Three different atoms in a one-dimensional trap

Atoms A, B and C of masses 6, 2 and 3 move on a continuous line, each in a harmonic trap with ħ = ω = 1. Pairs repel by gδ(x − x′), with g(AB) = 5, g(AC) = 3 and g(BC) = 5. E is the second level of even parity of the internal motion, without the centre of mass's ½.

Bounds are rounded outwards (lower ones down, upper ones up). Gaps come from the printed numbers.

In mass-scaled coordinates this is a plane oscillator, where a pair of reduced mass μ makes a δ line of strength γ = g√μ: 5√(3/2) = 6.1237 for AB, 3√2 = 4.2426 for AC and 5√(6/5) = 5.4772 for BC. Each ordering fills a wedge of angle φ, with cos²φ = (3/2) × 2/6² = 1/12 (73.22°) for BAC, cos²φ = (3/2) × (6/5)/2² = 9/20 (47.87°) for ABC and cos²φ = 2 × (6/5)/3² = 4/15 (58.91°) for ACB. Free levels are 1, 3, 3, 3, 5, 5, 5, 5, …, and hard cores on all three pairs give 1 + 180°/58.91° in ACB, so 3 ≤ E ≤ 4.056.

In the free states with (2, 0), (1, 1) and (0, 2) quanta along and across AB, √π V = 6.1237 × [[1, 0, 0], [0, 0, 0], [0, 0, 1/2]] + 4.2426 × [[41/96, −0.1466, 11/96], [−0.1466, 11/48, 0.3420], [11/96, 0.3420, 27/32]] + 5.4772 × [[0.3537, −0.1231, 0.3712], [−0.1231, 297/400, −0.2287], [0.3712, −0.2287, 0.4037]] ≈ [[9.873, −1.296, 2.519], [−1.296, 5.039, 0.198], [2.519, 0.198, 8.853]], with eigenvalues 4.518, 7.201 and 12.046, so first order estimates 3 + 4.518/√π = 5.549, beyond even the hard-core value.

Weinstein weakens each line by letting it act on only n Hermite modes. With G their free resolvent, each negative eigenvalue of 1/γ + G(ε) is a level lifted above ε. Take ε = 3.28 and the mode exp(−x²/2), which leaves 2.78 for the motion across. On one line G = Γ(−1.14)/2Γ(−0.64) = −0.8945. Between lines √π G = Σⱼ C(2j, j) 4⁻ʲ cos²ʲφ/(2j + 1 − ε):
AB and AC: −1/2.28 − (1/24)/0.28 + (1/384)/1.72 + (5/27648)/3.72 + 1.32×10⁻⁵/5.72 + …, so the whole series gives G = −0.3305
AB and BC: −1/2.28 − (9/40)/0.28 + (243/3200)/1.72 + (729/25600)/3.72 + 0.0112/5.72 + …, so G = −0.6700
AC and BC: −1/2.28 − (2/15)/0.28 + (2/75)/1.72 + (4/675)/3.72 + (14/10125)/5.72 + …, so G = −0.5063.
On AB, AC and BC, 1/γ + G = [[0.1633 − 0.8945, −0.3305, −0.6700], [−0.3305, 0.2357 − 0.8945, −0.5063], [−0.6700, −0.5063, 0.1826 − 0.8945]], with eigenvalues −1.72, −0.369 and −0.0098. Of four free levels under 3.28, one can stay, so E ≥ 3.28. At 3.33, [[−0.568, −0.312, −0.595], [−0.312, −0.496, −0.460], [−0.595, −0.460, −0.549]] lifts two of four, too few.

Rayleigh–Ritz with polynomials in each wedge's polar coordinates gives upper bounds. Gaps are relative to the shift from 3, about 0.723.
n | trial functions | lower | upper | gap | time
1 | hard cores | 3.28 | 4.06 | 108% | 60 ms
2 | 19 | 3.720 | 3.778 | 8.0% | 90 ms
4 | 61 | 3.72269 | 3.72296 | 0.037% | 0.096 s
8 | 127 | 3.722878 | 3.722940 | 0.0086% | 0.13 s
16 | 271 | 3.722921 | 3.722940 | 0.0026% | 0.34 s
32 | 433 | 3.7229338 | 3.7229394 | 0.00077% | 0.56 s
So 3.7229338 ≤ E ≤ 3.7229394. Eight modes give 3.681 without AB (whose trial ⟨V⟩ is 0.002), 3.597 without AC (whose trial ⟨V⟩ is 0.070) and 3.244 without BC (whose trial ⟨V⟩ is 0.167).

The same methods enclose the other low levels of this symmetry.
level | free | bounds (lower at n = 8) | all cores hard
lowest | 1 | [3.12167, 3.12247] | 1 + 180°/73.22° ≈ 3.458 in BAC
third | 3 | [4.370156, 4.370181] | 1 + 180°/47.87° ≈ 4.760 in ABC
fourth | 3 | [5.0397, 5.0430] | 3 + 180°/73.22° ≈ 5.458 in BAC
fifth | 5 | [5.579599, 5.579602] | 1 + 360°/73.22° ≈ 5.917 in BAC
sixth | 5 | [5.68653, 5.68673] | 3 + 180°/58.91° ≈ 6.056 in ACB

Scaling all couplings:
g(AB), g(AC), g(BC) | lower at n = 16 | upper
0.5, 0.3, 0.5 | 3.2015595 | 3.2015604
2.5, 1.5, 2.5 | 3.549129 | 3.549145
10, 6, 10 | 3.8663062 | 3.8663143
50, 30, 50 | 4.0150913 | 4.0150917